Effective mass along ∇z from the ground state's density, in a face-centred orthorhombic lattice with space group F222

In the infinite continuum, H = −∇² + (∇²√ρ)/√ρ has ground state √ρ, where

ρ = 1 − 0.35 C₁ + 0.8 C₂
C₁ = cos x cos y cos z
C₂ = sin x sin y sin z

The coordinates are the phases of the reciprocal basis vectors, in which ∇² = ∂x² + 1.5∂y² + 2∂z². For small k along ∇z the lowest band is φ|k|². Bound φ = m/m*, which is also a mean-field condensate's superfluid fraction at this density.

Bounds are rounded outwards (lower ones down, upper ones up). Percentages come from the printed numbers.

For periodic u, the state √ρ exp(iκ(z + u)) has energy κ²J, where J = ⟨ρ|∇(z + u)|²⟩ is a mean over the cell. The best u is exact to order κ², so φ = min J/2. Subdividing the cell proves 0.19 ≤ ρ ≤ 1.81, so φ ≥ 0.19. By Cauchy–Schwarz, any conserved current also gives a lower bound. A uniform one gives φ ≥ 1/⟨1/ρ⟩ ≥ 0.88, and straight streamlines (Leggett) the mean of each line's harmonic mean, φ ≥ 0.89. At fixed z, ρ averages to 1, so no u(z) improves on φ ≤ 1.

Any u has a residual r = ∇·ρ∇(z + u), and correcting it would lower J by exactly ⟨r (−∇·ρ∇)⁻¹ r⟩. Replacing ρ there by its extremes puts the minimum between J − R/0.19 and J − R/1.81, where R = ⟨r (−∇²)⁻¹ r⟩. These eight waves are needed, with −∇²f = tf:

wave | t | mean square
f₁ = sin x sin y cos z | 4.5 | 1/8
f₂ = cos x cos y sin z | 4.5 | 1/8
f₃ = sin 2z | 8 | 1/2
f₄ = sin 2x sin 2y | 10 | 1/4
f₅ = cos 2x sin 2z | 12 | 1/4
f₆ = cos 2y sin 2z | 14 | 1/4
f₇ = sin 2x sin 2y cos 2z | 18 | 1/8
f₈ = cos 2x cos 2y sin 2z | 18 | 1/8

∇z·∇C₁ = −2 f₂ and ∇z·∇C₂ = 2 f₁. So u = 0 has r = 1.6 f₁ + 0.7 f₂ and R = 1.6²×(1/8)/4.5 + 0.7²×(1/8)/4.5 ≈ 0.08472, giving 0.777 ≤ φ ≤ 0.977, which gains nothing from below. Next vary u in f₁ and f₂.

−∇·(C₁∇f₁) = (5/8) f₄ + (9/8) f₇
−∇·(C₂∇f₁) = (1/2) f₃ − (3/4) f₅ − (7/8) f₆ + (9/8) f₈
−∇·(C₁∇f₂) = (1/2) f₃ + (3/4) f₅ + (7/8) f₆ + (9/8) f₈
−∇·(C₂∇f₂) = (5/8) f₄ − (9/8) f₇

With coefficients c₁ and c₂, J = 2 − 0.4 c₁ − 0.175 c₂ + 0.5625 c₁² + 0.5625 c₂². Near its minimum, u = 0.36 f₁ + 0.16 f₂ has J ≈ 1.9153 and
r = −0.02 f₁ − 0.02 f₂ − 0.116 f₃ − 0.00125 f₄ + 0.258 f₅ + 0.301 f₆ + 0.28575 f₇ − 0.261 f₈.
Then R ≈ 0.00491 (its largest parts being 33% from f₆, 28% from f₅ and 17% from f₃), so 0.944 ≤ φ ≤ 0.957. The best u has the symmetry of ∇z·∇ρ, and all such waves up to a cutoff give:

symmetrized waves in u | J/2 ≤ | φ ≥ | φ ≤ | width/(1 − φ) | time
2 with t ≤ 4.5 | 0.958 | 0.945 | 0.957 | 27% | 0.8 ms
5 with t ≤ 12 | 0.9566 | 0.9489 | 0.9558 | 15% | 0.7 ms
12 with t ≤ 18 | 0.9551 | 0.9537 | 0.9550 | 2.9% | 0.8 ms
27 with t ≤ 32 | 0.95485 | 0.95439 | 0.95480 | 0.91% | 1 ms
60 with t ≤ 56 | 0.954735 | 0.954701 | 0.954731 | 0.066% | 1 ms
132 with t ≤ 92.5 | 0.9547254 | 0.9547222 | 0.9547251 | 0.0064% | 2 ms
292 with t ≤ 156.5 | 0.95472445 | 0.95472433 | 0.95472444 | 0.00024% | 7 ms

So 1.04742264 ≤ m*/m ≤ 1.04742277. Second order in ρ − 1 gives 1 − 0.08472/2, which is provably too high, by about 6.4% of 1 − φ. Along ∇x, φ lies in [0.9776, 0.9777], so that direction is lighter. Along ∇y, φ lies in [0.9662, 0.9663], so that direction is lighter.

Changing the modulation gives:

ρ | second order | certified φ
1 − 0.175 C₁ + 0.4 C₂ | 0.9894 | [0.9892, 0.9893]
1 + 0.8 C₂ | 0.9644 | [0.9619, 0.9620]
1 − 0.35 C₁ | 0.9932 | [0.9931, 0.9932]